Spectral gap of a quantum graph with 13 vertices and 21 wires

The wires are AB, AH, CF, IJ, IL, JK, KM of length 1; AK, BC, DG, EJ, FH, FI of length 2; BD, CE, EG, HJ of length 3; BE, CJ, DH, FG of length 4. The Hamiltonian is −d²/dx², with ψ continuous and outgoing slopes that add up to zero at each vertex, so λ₁ = 0. Bound the gap λ₂. How far does it fall when a wire is cut at its midpoint?

Bounds are rounded outwards (lower ones down, upper ones up). Percentages and ratios come from the printed bounds.

Cutting IL or KM disconnects the graph, so rearrangement compares it only with an interval of the same length 47 (Nicaise): λ₂ ≥ π²/2209 ≥ 0.00446.

From above, take ψ linear on each wire, with A = −2, B = 1, C = −3, D = 12, E = 0, F = −2, G = 11, H = −1, I = −8, J = −7, K = −7, L = −8, M = −8.

wire | ℓ | ∫ψ′² | ∫ψ | ∫ψ²
AB | 1 | 9 | −1/2 | 1
AH | 1 | 1 | −3/2 | 7/3
AK | 2 | 25/2 | −9 | 134/3
BC | 2 | 8 | −2 | 14/3
BD | 3 | 121/3 | 39/2 | 157
BE | 4 | 1/4 | 2 | 4/3
CE | 3 | 3 | −9/2 | 9
CF | 1 | 1 | −5/2 | 19/3
CJ | 4 | 4 | −20 | 316/3
DG | 2 | 1/2 | 23 | 794/3
DH | 4 | 169/4 | 22 | 532/3
EG | 3 | 121/3 | 33/2 | 121
EJ | 2 | 49/2 | −7 | 98/3
FG | 4 | 169/4 | 18 | 412/3
FH | 2 | 1/2 | −3 | 14/3
FI | 2 | 18 | −10 | 56
HJ | 3 | 12 | −12 | 57
IJ | 1 | 1 | −15/2 | 169/3
IL | 1 | 0 | −8 | 64
JK | 1 | 0 | −7 | 49
KM | 1 | 1 | −15/2 | 169/3
all | 47 | 3137/12 | −1 | 1408

With its mean removed, λ₂ ≤ (3137/12)/(1408 − (−1)²/47) = 147439/794100 ≤ 0.1857.

On all such functions, ∫ψ′² − 0.18∫ψ² has the diagonal (2.26, 1.483, 1.483, 0.5433, 0.6967, 1.71, 0.5433, 1.483, 2.26, 2.423, 2.26, 0.94, 0.94) and the off-diagonals −1.03 for ℓ = 1, −0.56 for ℓ = 2, −0.4233 for ℓ = 3 and −0.37 for ℓ = 4. Of its pivots 2.26, 1.01, 1.17, 0.320, −0.018, 30.2, 2.36, 1.17, 2.06, 1.67, 1.50, 0.226, 0.083, one is negative, so these functions' gap exceeds 0.18. The rest of a general ψ vanishes at the vertices, adds its energy without a cross term, and costs at least π²/16. By Cauchy–Schwarz, 1/λ₂ ≤ 1/0.18 + 16/π², so λ₂ ≥ 0.1393. Dividing the wires into equal elements, the same two arguments give:

length | nodes | lower | upper | width/upper | time
1 | 39 | 0.1648 | 0.1677 | 1.7% | 3 ms
1/2 | 86 | 0.16522 | 0.16592 | 0.42% | 7 ms
1/4 | 180 | 0.16531 | 0.16550 | 0.11% | 20 ms
1/8 | 368 | 0.165340 | 0.165385 | 0.027% | 0.1 s

On a wire of length ℓ, a solution of energy k² is fixed by its end values, which allows an exact count. The number of levels below k² is Σ⌊kℓ/π⌋ plus the number of negative Gaussian pivots of the vertex matrix with diagonal Σ cot kℓ and off-diagonals −1/sin kℓ.

Here every kℓ is below π, so only the pivots count.

k | pivots, A to M | count
0.40663 | 5.59, 2.43, 2.80, 0.661, −0.681, 8.03, 4.21, 2.69, 5.08, 3.79, 3.56, 0.503, 2.9×10⁻⁵ | 1
0.40664 | 5.59, 2.43, 2.80, 0.661, −0.682, 8.03, 4.21, 2.69, 5.08, 3.78, 3.56, 0.503, −0.00055 | 2

The count alone gives 0.1653479 ≤ λ₂ ≤ 0.1653561, and its lower bound is 37 times the first one.

A cut only removes a constraint, so it cannot raise λ₂. The same count is repeated for each wire that lies on a loop.

cut | trial ψ at its vertices | new λ₂ ≥ | new λ₂ ≤ | change of midpoint
DH | 12, −1 | 0.11120 | 0.11121 | −33%
FG | −2, 11 | 0.10819 | 0.10820 | −35%
BD | 1, 12 | 0.10931 | 0.10932 | −34%
EG | 0, 11 | 0.10184 | 0.10185 | −38%
EJ | 0, −7 | 0.11537 | 0.11538 | −30%
FI | −2, −8 | 0.13668 | 0.13669 | −17%
HJ | −1, −7 | 0.14498 | 0.14499 | −12%
AK | −2, −7 | 0.13519 | 0.13520 | −18%
BC | 1, −3 | 0.14221 | 0.14222 | −14%
CJ | −3, −7 | 0.15749 | 0.15750 | −4.8%
AB | −2, 1 | 0.13080 | 0.13081 | −21%
CE | −3, 0 | 0.15679 | 0.15680 | −5.2%
AH | −2, −1 | 0.15970 | 0.15971 | −3.4%
BE | 1, 0 | 0.15771 | 0.15772 | −4.6%
CF | −3, −2 | 0.14724 | 0.14725 | −11%
DG | 12, 11 | 0.10387 | 0.10388 | −37%
FH | −2, −1 | 0.15570 | 0.15571 | −5.8%
IJ | −8, −7 | 0.13869 | 0.13870 | −16%
JK | −7, −7 | 0.13081 | 0.13082 | −21%

Among these, the largest fall is 38%, for EG.